Two strictly correlated electrons in a nanocrystal of 7 cubes

In continuous space, the density ρ is constant on unit cubes, listed with their lowest corners: A (0,0,0) 0.4, B (1,0,0) 0.3, C (0,1,0) 0.4, D (0,0,1) 0.1, E (1,0,1) 0.2, F (1,1,1) 0.1, G (1,0,2) 0.5. Pairs at distance d repel with w = 1/√(d² + 1). V is the least mean repulsion of any plan, a joint distribution of the 2 positions with density ρ.

Bounds on V are rounded outwards (lower ones down, upper ones up), and the constant κ is rounded up. Gaps come from the printed numbers.

With ∫rρ = (2.1, 1.5, 2.4) and ∫r²ρ = 9.00, the mean d² of a pair is at most 2(9.00 − 12.42/2) = 5.58, which would need a fixed centre of mass. As w is falling and convex in d², V ≥ 0.389.

A plan on cell centres becomes a continuous one, with the same distances, when all particles slide together across their cells. This one gives V ≤ 0.471:
probability | cells | d² | repulsion, rounded
0.1 | AF | 3 | 0.500
0.3 | AG | 5 | 0.408
0.1 | BC | 2 | 0.577
0.1 | BD | 2 | 0.577
0.1 | BG | 4 | 0.447
0.2 | CE | 3 | 0.500
0.1 | CG | 6 | 0.378

For a lower bound, take any plan and round each coordinate up or down at random, independently and without bias, to a mesh of spacing h. That adds a variance of h²/6 on average, so if w″ ≤ κ the repulsion rises by at most κh²/6 for each pair and axis, or κh²/2 in all. Here w″ peaks at d² = 1.5, and κ = 0.203 suffices. Whatever the plan, each cell's weight goes equally to its corners, giving node occupations m. So for any potential u on the nodes, the rounded plan costs at least the mesh bound, Σmu + min(repulsion − Σu), minimized over all their configurations. For h = 1, with an optimal u rounded:
y = 0, z = 0, x = 0, 1, 2: m = 0.05, 0.0875, 0.0375; u = 0.097, 0.128, 0.098
y = 1, z = 0, x = 0, 1, 2: m = 0.1, 0.1375, 0.0375; u = 0.114, 0.167, 0.128
y = 2, z = 0, x = 0, 1: m = 0.05, 0.05; u = 0.075, 0.092
y = 0, z = 1, x = 0, 1, 2: m = 0.0625, 0.125, 0.0625; u = 0.137, 0.199, 0.128
y = 1, z = 1, x = 0, 1, 2: m = 0.1125, 0.1875, 0.075; u = 0.176, 0.274, 0.167
y = 2, z = 1, x = 0, 1, 2: m = 0.05, 0.0625, 0.0125; u = 0.101, 0.145, 0.092
y = 0, z = 2, x = 0, 1, 2: m = 0.0125, 0.1, 0.0875; u = 0.084, 0.137, 0.098
y = 1, z = 2, x = 0, 1, 2: m = 0.0125, 0.1125, 0.1; u = 0.101, 0.176, 0.115
y = 2, z = 2, x = 1, 2: m = 0.0125, 0.0125; u = 0.101, 0.075
y = 0, z = 3, x = 1, 2: m = 0.0625, 0.0625; u = 0.03, 0
y = 1, z = 3, x = 1, 2: m = 0.0625, 0.0625; u = 0.045, 0.03
Rounded down, Σmu is 0.2722 and the minimum is 0.1032, with particles at (1, 0, 1) and (1, 2, 1).

Finer meshes, with upper bounds from sliding plans across cells of side h (the best of which stands for V in gap/V), give
h | nodes | mesh bound | κh²/2, rounded up | V ≥ | V ≤ | gap/V | time
1 | 29 | 0.375 | 0.102 | 0.273 | 0.471 | 47% | 0.02 s
1/2 | 127 | 0.404 | 0.026 | 0.378 | 0.431 | 13% | 0.2 s
1/3 | 337 | 0.4109 | 0.0113 | 0.3996 | 0.4228 | 5.5% | 0.2 s
1/4 | 701 | 0.4134 | 0.0064 | 0.4070 | 0.4202 | 3.1% | 0.6 s

Averages over the finest plan (uncertified):
one electron in | its partner's position | distance
A, around (0.5, 0.5, 0.5) | (1.6, 0.9, 2.1) | 2.2
B, around (1.5, 0.5, 0.5) | (0.7, 0.9, 1.7) | 2.0
C, around (0.5, 1.5, 0.5) | (1.5, 0.3, 1.6) | 2.2
D, around (0.5, 0.5, 1.5) | (1.6, 0.9, 0.4) | 1.9
E, around (1.5, 0.5, 1.5) | (0.3, 1.2, 0.4) | 2.1
F, around (1.5, 1.5, 1.5) | (0.6, 0.2, 0.6) | 2.0
G, around (1.5, 0.5, 2.5) | (0.8, 0.8, 0.5) | 2.4